Two-electron density-matrix bounds for ClSO, (5e, 5o)

The model geometry is Cs, with these bond lengths in Å: S–O 1.48; S–Cl 2.09. Angle: Cl–S–O 111°. H is the Coulomb Hamiltonian of 5 electrons in the 5 natural orbitals of a ²A″ CASSCF/def2-SVP solution, with 18 inner orbitals (14 a′, 4 a″) kept full. This finite model is defined by its integrals in double precision, and its lower bounds say nothing about the continuum.

Orbitals (Cs labels; main atomic weights):
1 (a′): σ(S–O); O 2p 68%, S 3p 27%
2 (a′): on O; O 2p 83%, S 3p 9%
3 (a″): π*(S–O); S 3p 54%, O 2p 42%
4 (a′): σ*(S–O, S–Cl); S 3p 30%, O 2p 14%, Cl 3p 13%, non-valence 33%
5 (a′): σ*(S–O); S 3p 43%, O 2p 19%, non-valence 23%

The determinant Φ with occupations |22100⟩ and unpaired spins up lies at −931.4821 hartree. E is H's lowest doublet eigenvalue, in millihartree (mEh) from there, and −E will be called the correlation energy. How closely does each positivity condition bound E, and what does it forbid?

Energy bounds are rounded outwards (lower ones down, upper ones up). The gaps and percentages that follow come from the printed numbers, and are rounded down where marked ≥.

⟨H⟩ is linear in the one- and two-electron density matrices (the moments), so its minimum under conditions that every state obeys is a lower bound, here certified in interval arithmetic. The minimizing moments are called the optimum. With annihilators a, occupations n = a†a and their total N, ⟨B†B⟩ ≥ 0 for any linear combination B of monomials aa (D), a†a† (Q) or a†a (G). For aaa (T1) or a†aa (T2), the three-electron terms cancel in ⟨B†B + BB†⟩ ≥ 0. With S_z = S = 1/2, the sum rules are ⟨X(N↑ − 3)⟩ = ⟨X(N↓ − 2)⟩ = ⟨XS₊⟩ = 0 for X = 1 or a†a. They fix 3 ↑↑, 6 ↑↓ and 1 ↓↓ electron pairs, and 1, 6 and 3 hole pairs. The 273 distinct moments fill blocks of these sizes.
operators | A′ | A″
D, Q, ΔS_z = 0 | 17 | 8
D, Q, ΔS_z = ±1 | 6 | 4
G, ΔS_z = 0 | 34 | 16
G, ΔS_z = ±1 | 17 | 8
T1, ΔS_z = ±1/2 | 28 | 22
T1, ΔS_z = ±3/2 | 4 | 6
T2, ΔS_z = ±1/2 | 104 | 71
T2, ΔS_z = ±3/2 | 28 | 22

H couples Φ by V = 251 mEh to a function with occupations |11111⟩ that lies Δ = 2029 above it, so those two alone reach about Δ/2 − √(V² + Δ²/4) = −31. Full CI (35 ²A″ functions) gives a state Ψ with the leading weights |22100⟩ 0.9735, |11111⟩ 0.0107, |20120⟩ 0.0084, |02102⟩ 0.0062, |00122⟩ 0.0002, |20102⟩ 0.0002 and occupations 1.976, 1.971, 1.000, 0.029, 0.025. Ψ proves E ≤ −57.4143 and is numerically exact, so a lower bound's gap to that is its own slack. Among cheaper upper bounds, CISD (26 functions) gives −56.37 and CISDT (34 functions) gives −56.56, with excitations counted by orbital occupations.

In the ladder, Pauli caps each spin orbital at one electron. An eigenvalue is the least value of a condition's mean square over B with coefficients of norm 1, and the last column has those below −10⁻⁵ of the next two conditions, at each optimum.
conditions | E ≥ | gap | gap over −E | seconds | eigenvalues
D | −783 | 725.5857 | 1264% | 0.09 | Q −1.4, G −3.6
D+Pauli | −498 | 440.5857 | 767% | 0.08 | Q −0.90, G −1.8
DQ | −200.5 | 143.0857 | 249% | 0.1 | G −0.31, T1 −0.13
DG | −59.84 | 2.4257 | 4.2% | 0.2 | Q −0.0082, T1 −0.0082
DQG | −58.436 | 1.0217 | 1.8% | 0.2 | T1 −0.0018, T2 −0.0030
DQG+T1 | −58.076 | 0.6617 | 1.2% | 0.4 | T2 −0.00041
DQG+T2 | −57.5653 | 0.1510 | 0.26% | 1.4 | –
DQG+T1+T2 | −57.5644 | 0.1501 | 0.26% | 1.6 | –

D alone lets orbital 2 [on O] hold 2.31 electrons, and Pauli closes 39% of the D gap.

The D+Pauli optimum violates Q, for example on orbitals 1 [σ(S–O)] and 2 [on O]. Take B₁ = a†₁↑a†₁↓ and B₂ = a†₂↑a†₂↓.
rounded mean of | Ψ | D+Pauli
B₁†B₁ = (1−n₁↑)(1−n₁↓) = 1 − n₁↑ − n₁↓ + n₁↑n₁↓ | 0.007 | 0.089
B₂†B₂ = (1−n₂↑)(1−n₂↓) = 1 − n₂↑ − n₂↓ + n₂↑n₂↓ | 0.009 | 0.080
B₁†B₂ = a₁↓a₁↑a†₂↑a†₂↓ = a†₂↑a†₂↓a₁↓a₁↑ | 0.002 | −0.951
In the last column the cross term's size exceeds the Cauchy–Schwarz limit √(0.089×0.080) = 0.084. For B = B₁ + B₂, ⟨B†B⟩ = 0.089 + 0.080 − 2×0.951 = −1.733, against 0.020 in Ψ. In all, Q closes 68% of the D+Pauli gap. Imposing this 2×2 block alone gives E ≥ −454, or 15% of the gain from Q. All of Q on these 2 orbitals gives E ≥ −442, or 19% of that gain.

The DQ optimum violates G, for example on orbital 3 [π*(S–O)]. For B = a†₃↑a₃↓, B†B = (1−n₃↑)n₃↓ = n₃↓ − n₃↑n₃↓ has the rounded mean 0.000 in Ψ, but −0.030 in that optimum. In all, G closes 99.3% of the DQ gap. Imposing this inequality alone gives E ≥ −198.2, or 1.6% of the gain from G.

The DG optimum violates Q, for example on orbitals 1 [σ(S–O)], 2 [on O], 4 [σ*(S–O, S–Cl)] and 5 [σ*(S–O)]. Take B₁ = a†₅↑a†₅↓, B₂ = a†₄↑a†₄↓, B₃ = a†₂↑a†₂↓ and B₄ = a†₁↑a†₁↓.
rounded mean of | Ψ | DG
B₁†B₁ = (1−n₅↑)(1−n₅↓) = 1 − n₅↑ − n₅↓ + n₅↑n₅↓ | 0.982 | 0.982
B₂†B₂ = (1−n₄↑)(1−n₄↓) = 1 − n₄↑ − n₄↓ + n₄↑n₄↓ | 0.980 | 0.981
B₃†B₃ = (1−n₂↑)(1−n₂↓) = 1 − n₂↑ − n₂↓ + n₂↑n₂↓ | 0.009 | 0.009
B₄†B₄ = (1−n₁↑)(1−n₁↓) = 1 − n₁↑ − n₁↓ + n₁↑n₁↓ | 0.007 | 0.007
B₁†B₂ = a₅↓a₅↑a†₄↑a†₄↓ = a†₄↑a†₄↓a₅↓a₅↑ | 0.002 | 0.006
B₁†B₃ = a₅↓a₅↑a†₂↑a†₂↓ = a†₂↑a†₂↓a₅↓a₅↑ | −0.015 | −0.035
B₁†B₄ = a₅↓a₅↑a†₁↑a†₁↓ = a†₁↑a†₁↓a₅↓a₅↑ | −0.079 | −0.088
B₂†B₃ = a₄↓a₄↑a†₂↑a†₂↓ = a†₂↑a†₂↓a₄↓a₄↑ | −0.091 | −0.099
B₂†B₄ = a₄↓a₄↑a†₁↑a†₁↓ = a†₁↑a†₁↓a₄↓a₄↑ | −0.011 | −0.030
B₃†B₄ = a₂↓a₂↑a†₁↑a†₁↓ = a†₁↑a†₁↓a₂↓a₂↑ | 0.002 | 0.000
For B = B₁ + B₂ + 6B₃ + 6B₄, the last column gives ⟨B†B⟩ = 0.982 + 0.981 + 36×0.009 + 36×0.007 + 2×0.006 − 12×0.035 − 12×0.088 − 12×0.099 − 12×0.030 + 72×0.000 = −0.473, against 0.334 in Ψ. In all, Q closes 58% of the DG gap. Imposing this 4×4 block alone gives E ≥ −58.555, or 92% of the gain from Q. All of Q on these 4 orbitals gives E ≥ −58.447, or 99.2% of that gain.

The DQG optimum violates T1, for example on orbitals 1 [σ(S–O)], 2 [on O], 4 [σ*(S–O, S–Cl)] and 5 [σ*(S–O)]. Take B₁ = a₄↑a₂↓a₁↓ and B₂ = a₅↓a₁↓a₁↑ (braces are anticommutators).
rounded mean of | Ψ | DQG
{B₁†, B₁} = n₁↓n₂↓n₄↑ + (1−n₁↓)(1−n₂↓)(1−n₄↑) = 1 − n₁↓ − n₂↓ − n₄↑ + n₁↓n₂↓ + n₁↓n₄↑ + n₂↓n₄↑ | 0.0039 | 0.0040
{B₂†, B₂} = n₁↑n₁↓n₅↓ + (1−n₁↑)(1−n₁↓)(1−n₅↓) | 0.0004 | 0.0000
{B₁†, B₂} = −[n₁↓ + (1−n₁↓)]a†₂↓a†₄↑a₅↓a₁↑ = −a†₂↓a†₄↑a₅↓a₁↑ | −0.0011 | −0.0023
In the last column B₂ has a mean square of about zero, which by Cauchy–Schwarz leaves no room for such a cross term. For B = B₁ + 2B₂, ⟨B†B + BB†⟩ = 0.0040 + 4×0.0000 − 4×0.0023 = −0.0052, against 0.0011 in Ψ. In all, T1 closes 35% of the DQG gap. Imposing this 2×2 block alone gives E ≥ −58.404, or 8.9% of the gain from T1. All of T1 on these 4 orbitals gives E ≥ −58.078, or 99.4% of that gain.

The DQG optimum violates T2, for example on orbitals 1 [σ(S–O)], 2 [on O], 4 [σ*(S–O, S–Cl)] and 5 [σ*(S–O)]. Take B₁ = a†₁↓a₂↑a₁↑ and B₂ = a†₄↓a₅↑a₁↑.
rounded mean of | Ψ | DQG
{B₁†, B₁} = n₁↑(1−n₁↓)n₂↑ + (1−n₁↑)n₁↓(1−n₂↑) = n₁↓ − n₁↑n₁↓ + n₁↑n₂↑ − n₁↓n₂↑ | 0.0039 | 0.0042
{B₂†, B₂} = n₁↑(1−n₄↓)n₅↑ + (1−n₁↑)n₄↓(1−n₅↑) | 0.0005 | 0.0000
{B₁†, B₂} = [n₁↑ + (1−n₁↑)]a†₂↑a†₄↓a₅↑a₁↓ = a†₂↑a†₄↓a₅↑a₁↓ | 0.0011 | 0.0022
In the last column B₂ has a mean square of about zero, which by Cauchy–Schwarz leaves no room for such a cross term. For B = B₁ − 2B₂, ⟨B†B + BB†⟩ = 0.0042 + 4×0.0000 − 4×0.0022 = −0.0046, against 0.0015 in Ψ. In all, T2 closes 85% of the DQG gap. Imposing this 2×2 block alone gives E ≥ −58.415, or 2.4% of the gain from T2. All of T2 on these 4 orbitals gives E ≥ −57.626, or 93% of that gain.

T2 closes 77% of the DQG+T1 gap. Its eigenvalue −0.00041 at that optimum belongs to B = 0.56 n₄↓a₂↓ + 0.34 n₄↑a₂↓ + 0.33 a†₅↓a₄↓a₁↓ + 0.25 a†₅↑a₄↓a₁↑ + 0.22 n₅↓a₁↓ + …

The optima's moments, here and above, are uncertified. In this selection, n with no arrow counts both spins, and S is an orbital's spin.
rounded mean of | Ψ | DQG+T1+T2 | DQG+T1 | DQG | DQ
n₁ | 1.976 | 1.975 | 1.975 | 1.974 | 1.896
n₂ | 1.971 | 1.971 | 1.970 | 1.970 | 1.895
n₃ | 1.000 | 1.000 | 1.000 | 1.000 | 1.001
n₄ | 0.029 | 0.029 | 0.029 | 0.030 | 0.104
n₅ | 0.025 | 0.025 | 0.025 | 0.026 | 0.103
a†₄↑a†₄↓a₂↓a₂↑ | −0.091 | −0.091 | −0.092 | −0.094 | −0.230
a†₅↑a†₅↓a₁↓a₁↑ | −0.079 | −0.080 | −0.080 | −0.082 | −0.230
a†₅↑a†₅↓a₂↓a₂↑ | −0.015 | −0.015 | −0.015 | −0.020 | −0.012
S₁·S₅ | −0.007 | −0.007 | −0.008 | −0.007 | 0.002
S₂·S₄ | −0.007 | −0.007 | −0.008 | −0.007 | 0.001

So −57.5644 ≤ E ≤ −57.4143. CISD provably holds at least 56.37/58.436 ≥ 96.4% of the correlation energy by DQG, and 56.37/57.5644 ≥ 97.9% by DQG+T1+T2.